The total spin of the ground state of a Heisenberg magnet on a trigonal bipyramid

Site i has spin sᵢ and spin vector Sᵢ (ħ = 1). How large can the total spin of a ground state be, and how much does a larger spin cost?
  (a) H = S₁·S₂ + S₁·S₃ + S₁·S₄ + S₁·S₅ + S₂·S₃ + S₂·S₄ + S₂·S₅ + S₃·S₄ + S₃·S₅, with spin 1/2 on sites 1, 2 and 3; 1 on sites 4 and 5
  (b) H = 4S₁·S₂ + 4S₁·S₃ + S₁·S₄ + S₁·S₅ + 4S₂·S₃ + 3S₂·S₄ + 3S₂·S₅ + 3S₃·S₄ + 3S₃·S₅, with all spins 1

Bounds are rounded outwards (lower ones down, upper ones up). Percentages come from the rounded numbers as printed.

(a) First take the state with
  S₄ + S₅ (spin 2) and S₁ + S₂ + S₃ (spin 3/2) coupled to spin 1/2 up, with scalar product −9/2 and ⟨S₁ᶻ⟩ = ⟨S₂ᶻ⟩ = ⟨S₃ᶻ⟩ = −1/6, ⟨S₄ᶻ⟩ = ⟨S₅ᶻ⟩ = 1/2
In a group of sites at its largest spin p, Sᵢ acts as sᵢ/p times the group's spin, and an inner bond gives sᵢsⱼ. The moments follow from a rule: if spins p and q are coupled to total spin S with Sᶻ = S, the first has the mean z component [S(S+1) + p(p+1) − q(q+1)]/(2S + 2). This gives ⟨H⟩ = 1/4 + 1/4 − 3/4 − 3/4 + 1/4 − 3/4 − 3/4 − 3/4 − 3/4 = −15/4 = −3.75.

Over all pairs of a group with total spin S, Σ Sᵢ·Sⱼ = [S(S+1) − Σ sᵢ(sᵢ+1)]/2. Two groups of sites whose spins add up to p and q have, at total spin S, a scalar product of at least [S(S+1) − p(p+1) − q(q+1)]/2. When a block's field μ equals one of its allowed values of S, S(S+1)/2 − μS is least there. A multiplet of spin 3/2 or more has a member with Σᵢ Sᵢᶻ ≥ 3/2. On it, write H as the sum of the left sides in
  (1/16)[S₁·(S₄ + S₅) − (5/2)(S₁ + S₄ + S₅)ᶻ] ≥ (1/16)[(35/4 − 3/4 − 6)/2 − 25/4] = −21/64
  (1/16)[S₂·(S₄ + S₅) − (5/2)(S₂ + S₄ + S₅)ᶻ] ≥ −21/64
  (1/16)[S₃·(S₄ + S₅) − (5/2)(S₃ + S₄ + S₅)ᶻ] ≥ −21/64
  (7/32)[(S₁ + S₂)·(S₄ + S₅) − 2(S₁ + S₂ + S₄ + S₅)ᶻ] ≥ (7/32)[(6 − 2 − 6)/2 − 4] = −35/32
  (7/32)[(S₁ + S₃)·(S₄ + S₅) − 2(S₁ + S₃ + S₄ + S₅)ᶻ] ≥ −35/32
  (7/32)[(S₂ + S₃)·(S₄ + S₅) − 2(S₂ + S₃ + S₄ + S₅)ᶻ] ≥ −35/32
  (1/2)[S₁·S₂ + S₁·S₃ + S₁·S₄ + S₂·S₃ + S₂·S₄ + S₃·S₄ − (3/2)(S₁ + S₂ + S₃ + S₄)ᶻ] ≥ (1/2)[(15/4 − 3·(3/4) − 2)/2 − 9/4] = −5/4
  (1/2)[S₁·S₂ + S₁·S₃ + S₁·S₅ + S₂·S₃ + S₂·S₅ + S₃·S₅ − (3/2)(S₁ + S₂ + S₃ + S₅)ᶻ] ≥ −5/4
  (81/32)Σᵢ Sᵢᶻ ≥ 243/64
The shared terms add up: 1/16 + 7/32 + 7/32 + 1/2 = 1 for S₁·S₄, S₁·S₅, S₂·S₄, S₂·S₅, S₃·S₄, S₃·S₅; −(1/16)·(5/2) − (7/32)·2 − (7/32)·2 − (1/2)·(3/2) − (1/2)·(3/2) + 81/32 = 0 for S₁ᶻ, S₂ᶻ, S₃ᶻ; −(1/16)·(5/2) − (1/16)·(5/2) − (1/16)·(5/2) − (7/32)·2 − (7/32)·2 − (7/32)·2 − (1/2)·(3/2) + 81/32 = 0 for S₄ᶻ, S₅ᶻ; 1/2 + 1/2 = 1 for S₁·S₂, S₁·S₃, S₂·S₃. So its energy is at least −95/32 ≥ −2.9688.

Every ground state therefore has spin 1/2, and reaching spin 3/2 costs at least −95/32 + 15/4 = 25/32 ≥ 0.7812. Numerically (uncertified) the two energies are −3.750 and −2.250, so that is 52% of the true cost.

(b) First take the state with
  S₁ + S₄ + S₅ (spin 3) and S₂ + S₃ (spin 2) coupled to spin 1 up, with scalar product −8 and ⟨S₁ᶻ⟩ = ⟨S₄ᶻ⟩ = ⟨S₅ᶻ⟩ = 2/3, ⟨S₂ᶻ⟩ = ⟨S₃ᶻ⟩ = −1/2
This gives ⟨H⟩ = 4·(−4/3) + 4·(−4/3) + 1 + 1 + 4 + 3·(−4/3) + 3·(−4/3) + 3·(−4/3) + 3·(−4/3) = −62/3 ≤ −20.6666.

A multiplet of spin 2 or more has a member with Σᵢ Sᵢᶻ ≥ 2. On it, write H as the sum of the left sides in
  −S₁·S₄ ≥ −1
  −S₁·S₅ ≥ −1
  2(−S₁ᶻ) ≥ −2
  S₂·(S₄ + S₅) − 2(S₂ + S₄ + S₅)ᶻ ≥ (6 − 2 − 6)/2 − 4 = −5
  S₃·(S₄ + S₅) − 2(S₃ + S₄ + S₅)ᶻ ≥ −5
  2[S₁·S₂ + S₁·S₃ + S₁·S₄ + S₂·S₃ + S₂·S₄ + S₃·S₄ − (S₁ + S₂ + S₃ + S₄)ᶻ] ≥ 2[(2 − 4·2)/2 − 1] = −8
  2[S₁·S₂ + S₁·S₃ + S₁·S₅ + S₂·S₃ + S₂·S₅ + S₃·S₅ − (S₁ + S₂ + S₃ + S₅)ᶻ] ≥ −8
  6Σᵢ Sᵢᶻ ≥ 12
Here −1 + 2 = 1 for S₁·S₄, S₁·S₅; −2 − 2 − 2 + 6 = 0 for S₁ᶻ; 1 + 2 = 3 for S₂·S₄, S₂·S₅, S₃·S₄, S₃·S₅; −1·2 − 2 − 2 + 6 = 0 for S₂ᶻ, S₃ᶻ; −1·2 − 1·2 − 2 + 6 = 0 for S₄ᶻ, S₅ᶻ; 2 + 2 = 4 for S₁·S₂, S₁·S₃, S₂·S₃. So its energy is at least −18.

Every ground state therefore has spin at most 1, and reaching spin 2 costs at least −18 + 62/3 = 8/3 ≥ 2.6666. Numerically the two energies are −20.746 and −15.421, so that is 50% of the true cost.